Free energy of fully packed loops (the F model) on the square lattice

Each edge of the infinite square lattice is empty (0) or carries a bond (1). A vertex has Boltzmann weight 3 with two bonds in line; 1 with two bonds at a right angle; and is otherwise forbidden. Bound κ = lim Z^(1/N), where Z sums these weights on a rectangle of N vertices, with the outgoing edges free. The free energy per vertex is −kT ln κ.

Bounds are rounded outwards (lower ones down, upper ones up), and the gaps between them come from the printed numbers.

Let λₙ and μₙ be the growth factors of Z per row on an open strip and on a cylinder, with rows of n vertices. Building Z column by column instead uses a matrix S that is symmetric, because the weights are mirror symmetric. Rayleigh's principle for S, with half of a strip as trial vector, gives κ^(n−m) ≥ λₙ/λₘ for even m < n, and tr Sⁿ gives κⁿ ≤ μₙ for even n (Calkin–Wilf).

Each growth factor is the top eigenvalue of a transfer matrix T, in which a row stands for the n edges that lead to the next. Rows equivalent under spatial symmetry or exchanging 0 with 1 form one class. Entry (i, j) sums the weights of all rows of class j that can follow one of class i. Rows that are forbidden, or that nothing can follow, are left out.

With no vertices a row is one free edge, so λ₀ = 2.
Strip of 1, on 0 alone: λ₁ = 5.
Strip of 2, on 00, 01: T = [11 6; 6 2], so λ₂ = 14.
Cylinder of 2, joined both ways round, on 00, 01: T = [11 0; 0 2], so μ₂ = 11.
Strip of 3, on 000, 001, 010: T = [29 24 3; 12 14 3; 3 6 2] has the characteristic factor x³ − 45x² + 177x − 20, so λ₃ ≈ 40.659.
Cylinder of 3, on 000, 001: T = [27 9; 3 6], so μ₃ = (33 + 3√61)/2 ≈ 28.215.
Strip of 4, on 0000, 0001, 0010, 0011, 0101, 0110: T = [83 60 6 18 0 18; 30 11 18 30 3 3; 3 18 11 3 3 3; 18 60 6 2 0 18; 0 6 6 0 2 0; 18 6 6 18 0 2] maps (298, 123, 34, 121, 8, 72) to (35792, 14775, 4085, 14486, 958, 8628), so 14486/121 ≤ λ₄ ≤ 4085/34. Numerically, λ₄ ≈ 120.06.
Cylinder of 4, on 0000, 0001, 0011, 0101: T = [83 0 36 0; 0 29 0 0; 18 0 20 0; 0 0 0 2], so μ₄ = 92.
Strip of 5, on 00000, 00001, 00010, 00011, 00100, 00101, 00110, 01001, 01010, 01110: T = [245 168 6 72 3 0 72 18 0 27; 84 38 27 93 9 3 45 12 0 3; 3 27 11 30 27 18 3 3 3 9; 36 93 30 86 9 3 39 18 0 27; 3 18 54 18 2 6 6 18 0 27; 0 3 18 3 3 11 0 3 3 9; 36 45 3 39 3 0 38 12 0 3; 9 12 3 18 9 3 12 5 0 0; 0 0 6 0 0 6 0 0 2 3; 27 6 18 54 27 18 6 0 3 2], so λ₅ ≈ 357.84.
Cylinder of 6, on 000000, 000001, 000011, 000101, 000111, 001001, 001011, 010101: T = [731 0 540 0 0 27 0 0; 0 182 0 0 99 0 36 0; 90 0 290 0 0 27 0 0; 0 0 0 47 0 0 0 0; 0 198 0 0 164 0 36 0; 9 0 54 0 0 20 0 0; 0 36 0 0 18 0 20 0; 0 0 0 0 0 0 0 2] has the characteristic factor x³ − 1041x² + 182109x − 2393972, so μ₆ ≈ 823.35.

Each eigenvalue lies between a Rayleigh quotient and the largest ratio (Tv)ᵢ/vᵢ of a positive vector (Collatz–Wielandt), and what follows uses those enclosures unrounded, or the exact values. The table skips some odd n, takes the best m, and gives the least gap so far in ln κ over the estimated entropy, Δ ≈ 0.098 per vertex.
n | m | κ ≥ | κ ≤ | gap/Δ | time
1 | 0 | 2.5000 | – | – | <0.01 s
2 | 0 | 2.6457 | 3.3167 | 231% | <0.01 s
3 | 2 | 2.9041 | – | 136% | <0.01 s
4 | 2 | 2.9284 | 3.0971 | 57% | <0.01 s
5 | 4 | 2.9805 | – | 39% | <0.01 s
6 | 4 | 2.9893 | 3.0615 | 24% | <0.01 s
8 | 6 | 3.0149 | 3.0519 | 12% | <0.01 s
10 | 8 | 3.0286 | 3.0487 | 6.7% | 0.01 s
12 | 10 | 3.0364 | 3.0475 | 3.7% | 0.04 s
14 | 12 | 3.0409 | 3.0470 | 2.0% | 0.2 s
16 | 14 | 3.0434 | 3.0468 | 1.1% | 0.9 s

Parity matters here: μ₃^(1/3) = 3.04435 is below κ. The trial vector may also weight the states 0, 1 along each side of the strip: (0, 1) lifts √(λ₂/λ₀) from 2.6457 to 3.0182, and (0, 1) lifts √(λ₄/λ₂) from 2.9284 to 3.0447.

Altogether 3.0447 ≤ κ ≤ 3.0468, so 1.11340 ≤ ln κ ≤ 1.11410. With all weights raised to the powers 1 ∓ 0.1, μ₁₆ gives κ ≤ 2.7572 and κ ≤ 3.3805. As ln κ is convex in that power, chords to κ ≥ 3.0447 bound its slope, the mean log weight per vertex: 0.991 ≤ ⟨ln w⟩ ≤ 1.047. So the entropy has 0.066 ≤ ln κ − ⟨ln w⟩ ≤ 0.124.